A two-dimensional donor in a disc with a magnetic field: Temple and Lehmann bounds

In effective atomic units, H = ½(−i∇ + A)² − 1/r acts in the 2D continuum region r < 1.5, with ψ = 0 at r = 1.5. The vector potential A_φ = 2r describes a uniform field B = 4. States go as e^(imφ). Enclose E, the lowest level with m = 0. Levels are counted within that sector.

Bounds, including intermediate ones, are rounded outwards (lower ones down, upper ones up). Gaps and percentages come from the printed numbers.

If E < ρ ≤ E₂, the second level, then (H − E)(H − ρ) ≥ 0. That gives Temple's E ≥ ⟨H⟩ − variance/(ρ − ⟨H⟩) whenever ⟨H⟩ < ρ. Here ½(m/r + A_φ)² = 2r². The term 2r² is at least 0. Removing the wall at r = 1.5 lowers every level, to the Coulomb level n = 3/2, so E₂ ≥ −1²/(2·1.5²) ≥ −0.2223. A share 0.54 of the kinetic energy holds −1/r above its level n = 1/2, −2/0.54. The other 0.46 sees the empty cavity, whose second level exceeds 6.771, so E₂ ≥ 0.46·6.771 − 2/0.54 ≥ −0.5891. For a higher floor, a polynomial with one node whose local energy Hψ/ψ is proved to exceed 5.31 shows that E₂ does too. Rounding down, take ρ = 5.3.

Put r = 1.5x and write the radial function as f(x). On 0 < x < 1,
  Hf = [−4x f″ − 4f′ − (12 − 81x³)f]/(18x).
The measure is x dx, and f needs f(1) = 0. In two dimensions ⟨H²⟩ diverges without the cusp f′(0) = −3f(0), so that is imposed too. The first three basis functions are
  f₁ = 1 − 3x + 2x²,  Hf₁ = 2/9 − (4/3)x + (9/2)x² − (27/2)x³ + 9x⁴
  f₂ = x² − x³,  Hf₂ = −8/9 + (4/3)x + (2/3)x² + (9/2)x⁴ − (9/2)x⁵
  f₃ = x³ − x⁴,  Hf₃ = −2x + (26/9)x² + (2/3)x³ + (9/2)x⁵ − (9/2)x⁶
i, j | ⟨fᵢ, fⱼ⟩ | ⟨fᵢ, Hfⱼ⟩ | ⟨Hfᵢ, Hfⱼ⟩
1, 1 | 1/60 | 83/2520 | 7871/18144
1, 2 | −1/420 | −71/1680 | −353051/997920
2, 2 | 1/168 | 143/5040 | 159937/498960
1, 3 | −1/420 | −17/540 | −87757/249480
2, 3 | 1/252 | 961/41580 | 1050089/3243240
3, 3 | 1/360 | 1667/83160 | 6872867/19459440

Alone, f₁ has ⟨H⟩ = 83/42 ≈ 1.98 and variance 22.12. Subtracting 22.12/3.32 ≈ 6.66 gives E ≥ −4.68.
The 2×2 secular equation 2376ε² − 11880ε − 21631 = 0 has roots −1.4184 and 6.4185 (rounded up), so E ≤ −1.4184. Lehmann's vector, which maximizes the Temple bound, is near
  f = f₁ + f₂ = 1 − 3x + 3x² − x³,
  Hf = −2/3 + (31/6)x² − (27/2)x³ + (27/2)x⁴ − (9/2)x⁵,
with ⟨H⟩ = −13/10 ≈ −1.300 and variance 0.9294. Subtracting 0.9294/6.6 ≈ 0.141 gives E ≥ −1.441.
The 3×3 secular equation ε³ − 23.2740ε² + 68.1718ε + 148.905 ≈ 0 has roots −1.4363, 5.3563 and 19.355 (rounded up), so E ≤ −1.4363. Lehmann's vector is near
  f = 19f₁ + 26f₂ − 5f₃ = 19 − 57x + 64x² − 31x³ + 5x⁴,
  Hf = −170/9 + (58/3)x + (1591/18)x² − (1559/6)x³ + 288x⁴ − (279/2)x⁵ + (45/2)x⁶,
with ⟨H⟩ ≈ −1.42251 and variance 0.09822. Subtracting 0.09822/6.723 ≈ 0.01461 gives E ≥ −1.4372.

More polynomials close the gap, which is given relative to Δ = E₂ − E ≈ 6.75:
functions | Ritz upper | Temple with Ritz's vector | Lehmann lower | gap/Δ | seconds
1 | 2.0 | −4.7 | −4.7 | 0.99 | 0.002
2 | −1.418 | −1.488 | −1.439 | 0.0031 | 0.005
3 | −1.43639 | −1.43865 | −1.43711 | 1.1e-4 | 0.005
4 | −1.436691 | −1.436886 | −1.436780 | 1.3e-5 | 0.006
6 | −1.43671201 | −1.43671283 | −1.43671246 | 6.7e-8 | 0.009

The lower bound that each floor gives, with three functions:
floor | ρ | Lehmann
free atom | −0.2223 | −1.444689
shared kinetic energy | −0.5891 | −1.448358
local energy | 5.31 | −1.437079
At ρ = 5.3, raising the lower bound from −1.43711 to −1.43671246 closes 55% of the 3-function gap.

The sector's lowest level of H + gr² is concave in g, with slope ⟨r²⟩. Local-energy bounds put it above −1.41614 at g = 0.1, above −1.45748 at g = −0.1 and below −1.43671 at g = 0. The two chords give 0.2057 ≤ ⟨r²⟩ ≤ 0.2077.